Closed-walk bounds for the Kitaev model on a planar tiling (4.7²; 7³), K = (3, 1, 2)

Spins 1/2, with their three Pauli matrices Γ, sit on an infinite planar tiling with the polygons (4.7²; 7³) around its vertices. Its 2D cell has twelve sites (A1 to A8, B1 to B4), and B2(0,−1) is B2 shifted by (0,−1) cells. Each cell's 18 bonds form three symmetry classes:
class 1, K₁ = 3: A1–B1, A2–B3, A3–B4, A4–B2(0,−1), A5–B2, A6–B4, A7–B1(1,0), A8–B3(1,1) (making three-site paths)
class 2, K₂ = 1: A1–A2, A1–A3, A2–A4, A3–A4, A5–A6, A5–A8, A6–A7, A7–A8 (making squares)
class 3, K₃ = 2: B1–B2, B3–B4(−1,0) (making dimers)
A site uses a different Γ for each of its bonds in H = Σ K ΓᵢΓⱼ. Bound the ground-state energy per site, e, without assuming a flux sector.

Bounds are rounded outwards (lower ones down, upper ones up). Gaps come from the printed bounds.

Kitaev's mapping turns H into free Majorana fermions with conserved bond signs uᵢⱼ = −uⱼᵢ = ±1. For the best signs, e = −⟨|ε|⟩/2, averaged over the eigenvalues ε of Mᵢⱼ = iKuᵢⱼ. Row sums show |ε| ≤ 8. The moments μₙ = ⟨εⁿ⟩ count closed walks, and odd loops cancel against their reverses. Let w₁ be the mean product of iu around these loops, from −1 (π flux) to 1:
w₁: A1–A2–A4–A3, two squares a cell
With ΣK² = 11 at A1 and 22 at B1,
  μ₂ = 44/3
  μ₄ = 1108/3 + (4/3)w₁
  μ₆ = 31532/3 + 80w₁
  μ₈ = 949792/3 + (12064/3)w₁

Cauchy–Schwarz gives e ≥ −√μ₂/2 ≥ −1.9149. An even polynomial that touches t = |ε| from above at 2 and 11/2 uses more:
  130196 + 46533t² − 1272t⁴ + 16t⁶ − 148500t = (t − 2)²(2t − 11)²(269 + 60t + 4t²) ≥ 0.
Averaging gives 148500⟨|ε|⟩ ≤ 1533176/3 − 416w₁, which is at most 1534424/3, at w₁ = −1. So e ≥ −191803/111375 > −1.7222.

For a trial sector, take u = 1 along each bond as listed, but −1 on A3–A4 and B1–B2, repeated in every cell. Then w₁ = −1, and this sector has μ₄ = 368 and μ₆ = 31292/3. Hölder's inequality gives e ≤ −√(μ₂³/μ₄)/2 ≤ −1.4640, and polynomials under |ε| of degree 8, 12, 16, 20 and 60 give −1.5754, −1.6000, −1.6302, −1.6452 and −1.6591. An uncertified band sum is −1.6598.

Any even polynomial above |ε| on [0, 8] bounds e from below once every loop is given its worst flux. A linear program picks one of each degree, and Sturm's theorem checks it. The last two columns describe the uncertified optimum, and like the gap they use the loop relations.
degree | loop types | e ≥ | with loop relations | relative gap to −1.6591 | touches at t | w₁
2 | 0 | −1.9149 | −1.9149 | 15% | 3.8 | –
4 | 1 | −1.8365 | −1.8365 | 11% | 3.4, 8.0 | −1
6 | 1 | −1.7215 | −1.7215 | 3.8% | 2.0, 5.4 | −1
8 | 1 | −1.7113 | −1.7113 | 3.1% | 1.8, 5.3, 8.0 | −1
10 | 1 | −1.6759 | −1.6759 | 1.0% | 1.2, 3.9, 5.6 | −1
12 | 5 | −1.6730 | −1.6724 | 0.80% | 1.1, 3.8, 5.6, 8.0 | −1
14 | 12 | −1.6663 | −1.6658 | 0.40% | 1.0, 3.5, 5.1, 5.7 | −1
16 | 19 | −1.6658 | −1.6653 | 0.37% | 1.0, 3.5, 5.0, 5.7, 8.0 | −1
18 | 40 | −1.6641 | −1.6635 | 0.27% | 0.9, 3.0, 3.9, 5.4, 5.8 | −1
20 | 103 | −1.6640 | −1.6633 | 0.25% | 0.9, 2.9, 3.8, 5.4, 5.8 | −1
The 3782 loop relations at degree 20 are among the linear inequalities that follow when two loops' signs fix that of a third.

The best lower bound is the table's entry for degree 20 with loop relations, from a separate polynomial that isn't printed. So −1.6633 ≤ e ≤ −1.6591. At degree 20 with the loop relations, w₁ ≥ −0.2 would force e ≥ −1.6590, so over 60% of those squares have π flux.